Is the CCSD density matrix that of any state? Tetrachloromethane (CCl₄) with C–Cl at 2.1 Å, (8e, 8o)

The model geometry is Td, with these bond lengths in Å: each C–Cl 1.77. From there C–Cl1, C–Cl2, C–Cl3 and C–Cl4 are set to 2.1 Å, the pieces moving rigidly. H is the Coulomb Hamiltonian of 8 electrons in the 8 natural orbitals of a ¹A₁ CASSCF/6-31G solution, with 33 inner orbitals (13 a₁, 4 a₂, 8 b₁, 8 b₂) kept full. This finite model is defined by its integrals in double precision, and its lower bounds say nothing about the continuum.

Orbitals (C2v labels; main atomic weights):
1 (a₁): σ(C–Cl); C 2s 63%, Cl 3p 33%
2 (a₁): σ(C–Cl); Cl 3p 62%, C 2p 37%
3 (b₁): σ(C–Cl1, C–Cl2); Cl1/Cl2 3p 62%, C 2p 37%
4 (b₂): σ(C–Cl3, C–Cl4); Cl3/Cl4 3p 62%, C 2p 37%
5 (a₁): σ*(C–Cl); Cl 3p 66%, C 2s 32%
6 (a₁): σ*(C–Cl); C 2p 57%, Cl 3p 38%
7 (b₁): σ*(C–Cl1, C–Cl2); C 2p 57%, Cl1/Cl2 3p 37%
8 (b₂): σ*(C–Cl3, C–Cl4); C 2p 57%, Cl3/Cl4 3p 37%

The determinant Φ with occupations |22220000⟩ lies at −1875.5263 hartree. E is H's lowest singlet eigenvalue, in millihartree (mEh) from there, and −E will be called the correlation energy. Which positivity conditions do the CCSD moments break, and does that take the CCSD energy below E?

Energy bounds are rounded outwards (lower ones down, upper ones up), and the Hartree–Fock, MP2, CCSD and CCSD(T) energies towards E. The bounds' gaps, and the percentages that follow, come from the printed numbers.

⟨H⟩ is linear in the one- and two-electron density matrices (the moments), so its minimum under conditions that every state obeys is a lower bound, here certified in interval arithmetic. The minimizing moments are called the optimum. With annihilators a, occupations n = a†a and their total N, ⟨B†B⟩ ≥ 0 for any linear combination B of monomials aa (D), a†a† (Q) or a†a (G). For aaa (T1) or a†aa (T2), the three-electron terms cancel in ⟨B†B + BB†⟩ ≥ 0. The moments are spin-invariant, and obey the sum rules ⟨X(N − 8)⟩ = ⟨XS_z⟩ = 0 for X = 1 or a†a.

Full CI (492 ¹A₁ functions) gives a state Ψ with the leading weights |22220000⟩ 0.828, |21120110⟩ 0.014, |21210101⟩ 0.014, |22020020⟩ 0.013, |22200002⟩ 0.013, |11221100⟩ 0.013. Ψ proves E ≤ −168.16 and is numerically exact, so a lower bound's gap to that is its own slack. MP2, CCSD (iterated from the CISD amplitudes) and CCSD(T) are floating-point values for the same H, on the restricted Hartree–Fock solution that Φ relaxes to. Its HOMO–LUMO gap is 0.48 hartree. In mEh from Φ, it lies at −2.10, MP2 at −131.40, CCSD at −162.15 and CCSD(T) at −166.48.

The CCSD moments are symmetrized matrix elements between its left (Λ) and right states. They obey the sum rules and give its energy, but since the two states differ, squares need not be positive. Like the optima, they are uncertified. In this selection, n with no arrow counts both spins, and S is an orbital's spin.
rounded mean of | Ψ | CCSD | DQG+T1+T2 | DQG
n₁ | 1.937 | 1.941 | 1.934 | 1.901
n₂, n₃, n₄ | 1.897 | 1.908 | 1.893 | 1.884
n₅ | 0.122 | 0.112 | 0.127 | 0.137
n₆, n₇, n₈ | 0.083 | 0.074 | 0.087 | 0.104
a†₇↑a†₇↓a₃↓a₃↑ | −0.120 | −0.116 | −0.121 | −0.133
a†₆↑a†₆↓a₂↓a₂↑ | −0.091 | −0.088 | −0.093 | −0.089
a†₅↑a†₅↓a₂↓a₂↑ | −0.080 | −0.078 | −0.080 | −0.097
S₂·S₃ | −0.017 | −0.016 | −0.018 | −0.025
S₅·S₆ | −0.016 | −0.016 | −0.017 | −0.015

An eigenvalue is the least value of a condition's mean square over B with coefficients of norm 1. For the CCSD moments:
condition | eigenvalue | its operator B
D | −0.00040 | 0.70 a₈↓a₆↑ − 0.70 a₈↑a₆↓ + …
Q | −0.00031 | 0.70 a†₁↑a†₂↓ − 0.70 a†₁↓a†₂↑ + …
G | −0.00037 | 0.41 a†₁↑a₆↑ − 0.41 a†₁↓a₆↓ + 0.40 a†₃↑a₇↑ − 0.40 a†₃↓a₇↓ − 0.40 a†₄↑a₈↑ + …
T1 | above −10⁻⁵ | –
T2 | −0.00036 | 0.46 n₅↓a₅↑ + 0.25 n₆↓a₅↑ + 0.25 n₇↓a₅↑ + 0.25 n₈↓a₅↑ − 0.22 a†₆↓a₆↑a₅↓ + …

CCSD violates D, for example on orbitals 3 [σ(C–Cl1, C–Cl2)], 4 [σ(C–Cl3, C–Cl4)], 7 [σ*(C–Cl1, C–Cl2)] and 8 [σ*(C–Cl3, C–Cl4)]. Take B₁ = a₄↓a₃↑, B₂ = a₄↑a₃↓ and B₃ = a₈↓a₇↑.
rounded mean of | Ψ | CCSD
B₁†B₁ = n₃↑n₄↓ | 0.90217 | 0.91000
B₂†B₂ = n₃↓n₄↑ | 0.90217 | 0.91000
B₃†B₃ = n₇↑n₈↓ | 0.00411 | 0.00186
B₁†B₂ = a†₃↑a†₄↓a₄↑a₃↓ | −0.00189 | −0.00170
B₁†B₃ = a†₃↑a†₄↓a₈↓a₇↑ | −0.03903 | −0.03653
B₂†B₃ = a†₃↓a†₄↑a₈↓a₇↑ | 0.02367 | 0.02240
For B = 2B₁ − B₂ + 42B₃, the last column gives ⟨B†B⟩ = 4×0.91000 + 0.91000 + 1764×0.00186 + 4×0.00170 − 168×0.03653 − 84×0.02240 = −0.18080, against 3.22313 in Ψ.

CCSD violates Q, for example on orbitals 3 [σ(C–Cl1, C–Cl2)], 4 [σ(C–Cl3, C–Cl4)], 7 [σ*(C–Cl1, C–Cl2)] and 8 [σ*(C–Cl3, C–Cl4)]. Take B₁ = a†₇↑a†₈↓, B₂ = a†₇↓a†₈↑ and B₃ = a†₃↑a†₄↓.
rounded mean of | Ψ | CCSD
B₁†B₁ = (1−n₇↑)(1−n₈↓) = 1 − n₇↑ − n₈↓ + n₇↑n₈↓ | 0.92099 | 0.92759
B₂†B₂ = (1−n₇↓)(1−n₈↑) = 1 − n₇↓ − n₈↑ + n₇↓n₈↑ | 0.92099 | 0.92759
B₃†B₃ = (1−n₃↑)(1−n₄↓) = 1 − n₃↑ − n₄↓ + n₃↑n₄↓ | 0.00489 | 0.00186
B₁†B₂ = a₈↓a₇↑a†₇↓a†₈↑ = a†₇↓a†₈↑a₈↓a₇↑ | −0.00195 | −0.00170
B₁†B₃ = a₈↓a₇↑a†₃↑a†₄↓ = a†₃↑a†₄↓a₈↓a₇↑ | −0.03903 | −0.03653
B₂†B₃ = a₈↑a₇↓a†₃↑a†₄↓ = a†₃↑a†₄↓a₈↑a₇↓ | 0.02367 | 0.02240
For B = 2B₁ − B₂ + 43B₃, the last column gives ⟨B†B⟩ = 4×0.92759 + 0.92759 + 1849×0.00186 + 4×0.00170 − 172×0.03653 − 86×0.02240 = −0.12567, against 4.90558 in Ψ.

CCSD violates G, for example on orbitals 3 [σ(C–Cl1, C–Cl2)], 4 [σ(C–Cl3, C–Cl4)], 7 [σ*(C–Cl1, C–Cl2)] and 8 [σ*(C–Cl3, C–Cl4)]. Take B₁ = a†₇↑a₄↓ and B₂ = a†₃↑a₈↓.
rounded mean of | Ψ | CCSD
B₁†B₁ = n₄↓(1−n₇↑) = n₄↓ − n₄↓n₇↑ | 0.91093 | 0.91827
B₂†B₂ = (1−n₃↑)n₈↓ = n₈↓ − n₃↑n₈↓ | 0.00385 | 0.00133
B₁†B₂ = a†₄↓a₇↑a†₃↑a₈↓ = −a†₃↑a†₄↓a₈↓a₇↑ | 0.03903 | 0.03653
In the last column the cross term's size exceeds the Cauchy–Schwarz limit √(0.91827×0.00133) = 0.03495. For B = B₁ − 22B₂, ⟨B†B⟩ = 0.91827 + 484×0.00133 − 44×0.03653 = −0.04533, against 1.05701 in Ψ.

The lower bounds L are:
conditions | L | gap over −E | seconds
DQ | −1431.75 | 751% | 0.1
DQG | −205.74 | 22% | 0.2
DQG+T1 | −180.69 | 7.5% | 0.5
DQG+T1+T2 | −170.51 | 1.4% | 2.5
Each comes with an identity ⟨H⟩ − L = a sum of squares, which holds for any moments that obey the sum rules. Split by condition, the certificates found give, in mEh:
certificate | moments | D | Q | G | T1 | T2 | rounding | ⟨H⟩ − L
DQ | Ψ | 629.60 | 633.98 | – | – | – | 0.01 | 1263.59
DQ | CCSD | 633.30 | 636.30 | – | – | – | 0.00 | 1269.60
DQG | Ψ | 8.08 | 5.88 | 23.61 | – | – | 0.01 | 37.58
DQG | CCSD | 7.90 | 6.08 | 29.61 | – | – | 0.00 | 43.59
DQG+T1 | Ψ | 0.65 | 0.69 | 4.83 | 6.36 | – | 0.00 | 12.53
DQG+T1 | CCSD | 0.91 | 0.81 | 10.09 | 6.73 | – | 0.00 | 18.54
DQG+T1+T2 | Ψ | 0.08 | 0.14 | 0.57 | 0.07 | 1.49 | 0.00 | 2.35
DQG+T1+T2 | CCSD | 0.18 | 0.29 | 3.10 | 0.10 | 4.70 | −0.01 | 8.36

CCSD is at least 6.01 mEh above E (about 3.6% of −E), although no state has its moments. CCSD(T) is at least 1.68 mEh above E (about 1.0% of −E). MP2 is at least 36.76 mEh above E (about 22% of −E).